Closed-form bounds for a C₁₄H₁₄ hydrocarbon with one hexagon in the Hubbard model

The molecule is C₁₄H₁₄, with the SMILES C=CC=C(C=C)c1ccccc1C=C. Its 14 carbons, numbered in that order, have one π orbital each, and the 14 bonds are 1–2–3–4–5–6, 7–8–…–14, 4–7 and 7–12. The Hamiltonian is H = −t Σ hᵢⱼ + U Σ nᵢ↑nᵢ↓, where hᵢⱼ = Σσ (c†ᵢσ cⱼσ + h.c.) hops along a bond. Here t = 1 and U = 4, so energies are in units of t.

We bracket E₀, the lowest energy of this finite lattice model with 14 π electrons, from the bond graph and its spectrum. Working figures are rounded, while bounds come from interval arithmetic.

Bounds are rounded outwards (lower ones down, upper ones up), and working figures to the nearest. Gaps and percentages come from the printed bounds, and a percentage after “at least” is rounded down.

The graph is bipartite, with the seven atoms 1, 3, 5, 7, 9, 11 and 13 on one sublattice and seven on the other, so by Lieb's theorem the ground state has spin 0. Its adjacency matrix A has no zero eigenvalues, and the eigenvalues are ±x, where y = x² solves y⁷ − 14y⁶ + 74y⁵ − 190y⁴ + 252y³ − 167y² + 48y − 4 = 0. So x = 2.31990, 1.81929, 1.41421, 1.29550, 1, 0.70335 and 0.36774. Dropping the repulsion gives E₀ ≥ −2Σx ≥ −17.840.

Langer and Mattis's bound splits H − 14 by spin, into two copies of Tσ + Σsᵢ(nᵢσ − ½), where Tσ is one spin's hopping and sᵢ = 2nᵢ,−σ − 1 = ±1 is conserved. With s the diagonal matrix of those signs, each is at least −½tr√(A² + 1 − (As + sA)). Changing sign on one sublattice reverses only the last term, so by concavity it can be dropped:
E₀ ≥ 14 − tr√(A² + 1) ≈ 14 − 2(2.5262 + 2.0760 + 1.7320 + 1.6366 + 1.4142 + 1.2226 + 1.0655) = −9.3462, and the certified bound is E₀ ≥ −9.347.

Counting closed walks avoids the eigenvalues. From tr A² = 28, Jensen's inequality gives E₀ ≥ 14 − 14√(2 + 1) ≥ −10.249. The graph has 14 bonds, 17 two-bond paths, 22 three-bond paths, three three-armed stars and one 6-cycle, so tr A⁴ = 2×14 + 4×17 = 96 and tr A⁶ = 2×14 + 12×17 + 6×22 + 12×3 + 12×1 = 412. The Gauss rule with these moments of y = x² has nodes at the roots of 14y² − 77y + 58, 0.90077 and 4.59923, with weights 9.83902 and 4.16098. It can only overestimate √(y + 1), whose fourth derivative is negative, so E₀ ≥ −9.411, which recovers 93% of the 0.902 that Jensen lost.

For upper bounds, let the two spins fill the negative levels of −A with opposite staggered potentials ±Δ. At Δ = 1.6, with ω = √(x² + Δ²), each eigenvalue ±x contributes −x²/ω to the hopping energy and Δ/ω to the total staggered moment.

x | eigenvalues | ω | x²/ω | Δ/ω
2.31990 | 2 | 2.81814 | 1.90975 | 0.56775
1.81929 | 2 | 2.42277 | 1.36613 | 0.66040
1.41421 | 2 | 2.13541 | 0.93658 | 0.74927
1.29550 | 2 | 2.05872 | 0.81523 | 0.77718
1.00000 | 2 | 1.88680 | 0.53000 | 0.84800
0.70335 | 2 | 1.74777 | 0.28305 | 0.91545
0.36774 | 2 | 1.64172 | 0.08237 | 0.97459

The hopping energy is −11.84622, and the moment per atom is m = 0.784663. Each atom's double occupancy is (1 − mᵢ²)/4, and uneven moments only lower the total, so this spin-density wave's repulsion is at most 14(1 − m²) ≈ 5.38026, and E₀ ≤ −6.465. A self-consistent unrestricted determinant reaches −6.511, with |n↑ − n↓| = 0.88 (1), 0.87 (6, 14), 0.78 (3), 0.77 (5, 11, 13), 0.76 (2, 8, 9, 10), 0.69 (4) and 0.68 (7, 12) on the atoms in brackets.

A product of singlets puts the six-electron ground state on the hexagon {7, 8, 9, 10, 11, 12} (at most −3.6687) and the two-electron one on 1–2, 3–4, 5–6 and 13–14 (2 − √8 = −0.8284 each). The other four bonds average to zero, so E₀ ≤ −6.982.

With the product of singlets, −9.347 ≤ E₀ ≤ −6.982, a gap of 34% of that state's binding energy from separate atoms. A matrix-product state of bond dimension 200 reaches −8.171, so at least 50% of that gap is on the upper side. Redoing the closed-form constructions at other U, with Δ retuned (to 0, the free determinant, for U ≤ 1), gives:

U | E₀ ≥ | ≤ spin-density wave | ≤ product of singlets | gap to the best of these
0.5 | −16.208 | −16.089 | −14.337 | 0.74%
1 | −14.795 | −14.339 | −12.847 | 3.2%
2 | −12.501 | −10.855 | −10.353 | 15%
8 | −5.978 | −3.425 | −3.936 | 52%
16 | −3.334 | −1.740 | −2.045 | 63%